CH⁶⁺ at a bond length of 0.6, 2pσ state: a lower bound for an excited state, by cutting at its nodes

An electron moves around two fixed nuclei on the z axis: A, of charge 6, at z = −0.3, and B, of charge 1, at z = 0.3. Its distances are a from A and b from B. In atomic units, without the constant Coulomb energy between A and B,
  H = −∇²/2 + V, with V = −6/a − 1/b.
Use the prolate spheroidal coordinates λ = 5(a + b)/3 and μ = 5(a − b)/3, and let p = λ² − μ², so that λ ≥ 1, −1 ≤ μ ≤ 1 and V = 50μ/(3p) − 70λ/(3p). The eigenfunctions with angular momentum 0 about the axis can be taken to be a function of λ times a function of μ. E is the energy of the one with no nodes in λ and one node in μ, named here by its united-atom limit. Numerically, E ≈ −6.53066 (computed). The task is to prove E ≥ −6.54 without a basis set.

On functions of λ and μ, 0.18p(H + 6.54) acts as the sum of
  L = −(λ² − 1)∂²/∂λ² − 2λ∂/∂λ + 1.1772λ² − 4.2λ and
  M = −(1 − μ²)∂²/∂μ² + 2μ∂/∂μ + 3μ − 1.1772μ².
Let F be L's eigenvalue with no nodes, and G be M's with one node. If −6.54 is replaced by a higher energy, F + G falls, because p > 0, and it vanishes at E. So the claim is that F + G ≥ 0. Numerically F ≈ −1.97631 and G ≈ 1.98097, so the two lower bounds can afford to lose 0.00466 between them.

To bound an eigenvalue with n nodes, cut the range at any n points. Vanishing there is n conditions, so by the min–max principle the eigenvalue is at least the lowest of the pieces' own lowest eigenvalues, for functions that vanish at the cuts. Nothing is lost if the cuts are at the true nodes. By Barta's inequality, a piece's lowest eigenvalue is at least the infimum of w = Lφ/φ, or Mφ/φ, for any smooth φ that is positive inside it. Take φ to be exp(−S) times a factor that vanishes at the cuts, with separate coefficients in S on each piece. Each round works on one variable, and first tries moving its cuts, if any are free to move. If there are none, or that wins back too little of the loss, it adds a term instead. The terms to try are drawn at random from a short list, with some constants sized from the computed mean of λ. They are judged by the total over the pieces, since moving the cuts can share out a gain. Optimized values are only computed. The losses come from the printed numbers, as does the final percentage, which is rounded up.

λ needs no cut.
On λ ≥ 1, with φ = exp(−αλ),
  w = −α²(λ² − 1) + (2α − 4.2)λ + 1.1772λ².
The best choice is α ≈ 0.678, for which inf w ≈ −2.358.

First cut μ at the node of the united atom's spherical harmonic, μ = 0.
On −1 ≤ μ ≤ 0, with φ = −μ exp(−αμ),
  w = 2α(1 − μ²)/μ + 2 − α²(1 − μ²) + (3 − 2α)μ − 1.1772μ².
The best choice is α ≈ 0.000, for which inf w ≈ −2.18.
On 0 ≤ μ ≤ 1, with φ = μ exp(−αμ),
  w = 2α(1 − μ²)/μ + 2 − α²(1 − μ²) + (3 − 2α)μ − 1.1772μ².
The best choice is α ≈ 0.159, for which inf w ≈ 3.50.

Round 1. The bounds lose 0.38 on F and 4.2 on G, so work on G. The lowest piece is −1 ≤ μ ≤ 0. A piece's level rises as it shrinks, so adjust the cut numerically, towards equal bounds. Rounded, the new cut is at μ = −0.54, and inf w on the pieces is 1.695 and 1.597.

Round 2. The bounds lose 0.38 on F and 0.38 on G, so work on G. An attempt to move the cut gains little. The piece whose bound is furthest below its own computed level is −0.54 ≤ μ ≤ 1, where the best S is about 0.7623μ, for which w is 2.12, 2.24, 2.21, 2.00 and 1.72 at μ = −0.5, −0.1, 0.2, 0.6 and 0.9. Try another term in S:
  term | inf w on each piece
  μ² | 1.8001, 1.9953
  μ⁴ | 1.7895, 1.8830
  ln(2 − μ) | 1.8027, 1.9891
  1/(2 − μ) | 1.8020, 1.9484
  μ³ | 1.7948, 1.8170
Keep μ², which has the highest total, so that S = αμ + βμ².

Round 3. The bounds lose 0.38 on F and 0.18 on G, so work on F. The best S is about 0.68λ, for which w is −1.80, −2.30, −1.89, 7.50 and 60.98 at λ = 1.1, 1.7, 2.8, 5.7 and 11.4. Try another term in S:
  term | inf w
  λ³ | not tried, as it would send w to −∞ for large λ
  1/(3 + λ) | −2.0100
  ln(λ) | −2.0325
  1/λ | −2.1205
  λ² | not tried, as it would send w to −∞ for large λ
Keep 1/(3 + λ), so that S = αλ + β/(3 + λ).

Round 4. The bounds lose 0.034 on F and 0.18 on G, so work on G. The lowest piece is −1 ≤ μ ≤ −0.54. A piece's level rises as it shrinks, so adjust the cut numerically, towards equal bounds. Rounded, the new cut is at μ = −0.553, and inf w on the pieces is 1.96992 and 1.96215.

Round 5. The bounds lose 0.034 on F and 0.019 on G, so work on F. The best S is about 1.0411λ + 7.8/(3 + λ), for which w is −1.948, −2.009, −1.931, −1.962 and −1.198 at λ = 1.1, 1.7, 2.8, 5.7 and 11.4. Try another term in S:
  term | inf w
  ln(1 + λ) | −2.00675
  1/(1 + λ) | −1.97828
  λ² | not tried, as it would send w to −∞ for large λ
  ln(λ) | −1.97830
  1/λ | −1.98111
Keep 1/(1 + λ), so that S = αλ + β/(3 + λ) + γ/(1 + λ).

Round 6. The bounds lose 0.0020 on F and 0.019 on G, so work on G. An attempt to move the cut gains little. The piece whose bound is furthest below its own computed level is −0.553 ≤ μ ≤ 1, where the best S is about 0.7462μ − 0.086μ², for which w is 3.074, 1.989, 1.963, 1.985 and 1.976 at μ = −0.5, −0.1, 0.2, 0.6 and 0.9. Try another term in S:
  term | inf w on each piece
  μ⁴ | 1.97130, 1.97749
  1/(2 − μ) | 1.97139, 1.97756
  μ⁶ | 1.97114, 1.97250
Keep 1/(2 − μ), which has the highest total, so that S = αμ + βμ² + γ/(2 − μ).

Round 7. The bounds lose 0.0020 on F and 0.0096 on G, so work on G. The lowest piece is −1 ≤ μ ≤ −0.553. A piece's level rises as it shrinks, so adjust the cut numerically, towards equal bounds. Rounded, the new cut is at μ = −0.5534, and inf w on the pieces is 1.97675 and 1.97652.

Round 8. The bounds lose 0.0020 on F and 0.0045 on G, so work on G. An attempt to move the cut gains little. The piece whose bound is furthest below its own computed level is −0.5534 ≤ μ ≤ 1, where the best S is about 0.75527μ − 0.0624μ² − 0.074/(2 − μ), for which w is 2.3329, 1.9791, 1.9791, 1.9799 and 1.9807 at μ = −0.5, −0.1, 0.2, 0.6 and 0.9. Try another term in S:
  term | inf w on each piece
  ln(1 + μ²) | 1.97677, 1.97908
  μ⁶ | 1.97677, 1.98086
  μ³ | 1.97678, 1.98135
  ln(2 − μ) | 1.97678, 1.98091
Keep μ³, which has the highest total, so that S = αμ + βμ² + γ/(2 − μ) + δμ³.

Round 9. The bounds lose 0.0020 on F and 0.0042 on G, so work on G. The lowest piece is −1 ≤ μ ≤ −0.5534. A piece's level rises as it shrinks, so adjust the cut numerically, towards equal bounds. Rounded, the new cut is at μ = −0.55368, and inf w on the pieces is 1.98053 and 1.98055.

The bounds are now about −1.97828 and 1.98053, whose sum is safely positive. So it is enough to prove F ≥ −1.979 and G ≥ 1.979. On each piece, try subsets of the terms, and keep the fewest that leave room for rounding. Round their coefficients one at a time, optimizing the rest again. With these rounded coefficients, each piece's inequality is one for a polynomial on an interval, and is proved by Bernstein subdivision:
  λ ≥ 1: φ = exp(−S) with S = 1.0109λ + 5/(3 + λ) + 0.7/(1 + λ) gives w ≥ −1.979
  −1 ≤ μ ≤ −0.55368: φ = (−0.55368 − μ) exp(−S) with S = 0.949μ − 1/(2 − μ) gives w ≥ 1.979
  −0.55368 ≤ μ ≤ 1: φ = (0.55368 + μ) exp(−S) with S = 0.7353μ − 0.067μ² − 0.012μ³ gives w ≥ 1.979
Hence F + G ≥ 0, and E ≥ −6.54, which is within 0.15% of the computed E.